The one-dimensional soft-Coulomb model of [H–He–He–H]²⁺

Four electrons on a continuous line repel by w(r) = 1/√(r² + 0.25), in atomic units. Fixed nuclei of charges 1, 2, 2 and 1 at x = −4.5, −0.5, 2 and 4.5 attract each with v(x) = −1/√((x + 4.5)² + 0.25) − 2/√((x + 0.5)² + 0.25) − 2/√((x − 2)² + 0.25) − 1/√((x − 4.5)² + 0.25). E is the lowest singlet, and E′ the second singlet. Nuclear repulsion is not included.

Bounds, including those on v, orbital energies and Onsager's cost, are rounded outwards (lower ones down, upper ones up). Gaps and the percentage recovered come from the printed numbers.

Cutting the line at ±10 with Neumann conditions can only lower E, and v ≥ −0.690 outside. With one, two, three or four electrons out there, their repulsion dropped and the rest bounded as below, the energy is at least −10.019 − 0.690 = −10.709, −7.631 − 2 × 0.690 = −9.011, −4.150 − 3 × 0.690 = −6.220 or −4 × 0.690 = −2.760. So a lower bound for |x| < 10 holds on the whole line, up to −10.709.

At the nuclei, v(−4.5) = −2 − 2/√16.25 − 2/√42.5 − 1/√81.25 = −2.914, v(−0.5) = −1/√16.25 − 4 − 2/√6.5 − 1/√25.25 = −5.232, v(2) = −1/√42.5 − 2/√6.5 − 4 − 1/√6.5 = −5.330 and v(4.5) = −1/√81.25 − 2/√25.25 − 2/√6.5 − 2 = −3.293. Inside the cuts, orbitals 1 to 5 have energies of at least −4.150, −3.882, −2.714, −2.375, −2.140. Dropping w gives E ≥ −2 × 4.150 − 2 × 3.882 = −16.064.

Onsager: w is positive definite, so the four electrons with countercharges 0.2, 1.3, 1.3 and 0.4 at −4.5, −0.5, 2 and 4.5 have energy ≥ 0, self-terms included. In place of their repulsion, v becomes −0.8/√((x + 4.5)² + 0.25) − 0.7/√((x + 0.5)² + 0.25) − 0.7/√((x − 2)² + 0.25) − 0.6/√((x − 4.5)² + 0.25), at a cost of ½(4 + 0.2² + 1.3² + 1.3² + 0.4²)w(0) + 2.21w(2.5) + 0.26w(4) + 0.52w(5) + 0.26w(6.5) + 0.08w(9) ≤ 8.664. The new levels inside the cuts give E ≥ −2 × 1.535 − 2 × 1.310 − 8.664 = −14.354, recovering 40% of w's effect (about 4.30).

A preliminary trial state gives E ≤ −11.74. Bazley's inequality w ≥ P[P(w + c)⁻¹P]⁻¹P − c holds for any projection P and shift c > 0. If P keeps the orbital products with energy under the cutoff −11.74 + 6c, all others stay at or above −11.74, and a finite matrix gives the bound. Projected singly, the pairs in the orbitals (1,1,2,2), even or odd under exchange, would trade means for harmonic means:
pair | number | ⟨w⟩ | 1/⟨1/(w + 0.1)⟩ − 0.1
(1,1) even | 1 | 0.999 | 0.733
(1,2) odd | 3 | 0.846 − 0.382 ≈ 0.464 | 0.420
(1,2) even | 1 | 0.846 + 0.382 ≈ 1.228 | 0.957
(2,2) even | 1 | 0.974 | 0.647
First order is about −16.064 + 0.999 + 3 × 0.464 + 1.228 + 0.974 ≈ −11.471. The cutoff −11.14 keeps 124 singlets and gives −11.854. The best trial state's main configurations in the first eight orbitals have these uncertified weights.
orbitals | energy | in that matrix's lowest state | in the best trial state
(1,1,2,2) | −2 × 4.150 − 2 × 3.882 = −16.064 | 0.7123 | 0.6709
(1,2,2,3) | −4.150 − 2 × 3.882 − 2.714 = −14.628 | 0.1056 | 0.1074
(1,1,2,4) | −2 × 4.150 − 3.882 − 2.375 = −14.557 | 0.0933 | 0.1060
(1,1,2,3) | −2 × 4.150 − 3.882 − 2.714 = −14.896 | 0.0612 | 0.0744
(1,1,2,5) | −2 × 4.150 − 3.882 − 2.140 = −14.322 | 0.0046 | 0.0057
(1,2,2,4) | −4.150 − 2 × 3.882 − 2.375 = −14.289 | 0.0031 | 0.0048
(1,2,2,5) | −4.150 − 2 × 3.882 − 2.140 = −14.054 | 0.0026 | 0.0034
all others | – | 0.0173 | 0.0274

Rayleigh–Ritz with walls at ±10 gives upper bounds, and gaps are relative to w's effect, 4.30.
c | cutoff | Neumann states | lower | upper | gap | time
0.1 | −11.14 | 124 | −11.854 | −11.755 | 2.3% | 70 ms
0.3 | −9.94 | 305 | −11.818 | −11.763 | 1.3% | 0.13 s
0.7 | −7.54 | 1268 | −11.791 | −11.768 | 0.53% | 0.88 s
At the fixed cutoff −9.94, c = 0.015 gives −11.838, c = 0.15 gives −11.826, c = 0.3 gives −11.818 and c = 0.33 gives only the omitted states' −9.94 − 6 × 0.33 = −11.92. Altogether −11.791 ≤ E ≤ −11.768.

The same method encloses the other state.
state | bound without w (inside the cuts) | main orbitals and weight | lower | upper | minus E
second singlet | −14.896 | (1,1,2,5), 77% | −11.536 | −11.521 | [0.232, 0.270]

Moving the four nuclei gives:
spacings | nuclear repulsion | that plus E | E′ − E
3, 1.5, 1.5 | 6w(1.5) + 4w(3) + 2w(4.5) + w(6) = 5.7177 | [−8.243, −8.209] | [0.265, 0.329]
3.5, 2, 2 | 4.4674 | [−8.204, −8.171] | [0.245, 0.301]
4, 2.5, 2.5 | 3.6653 | [−8.126, −8.102] | [0.232, 0.270]
4.5, 3, 3 | 3.1079 | [−8.110, −8.050] | [0.189, 0.293]
5.5, 4, 4 | 2.3843 | [−8.089, −8.020] | [0.164, 0.282]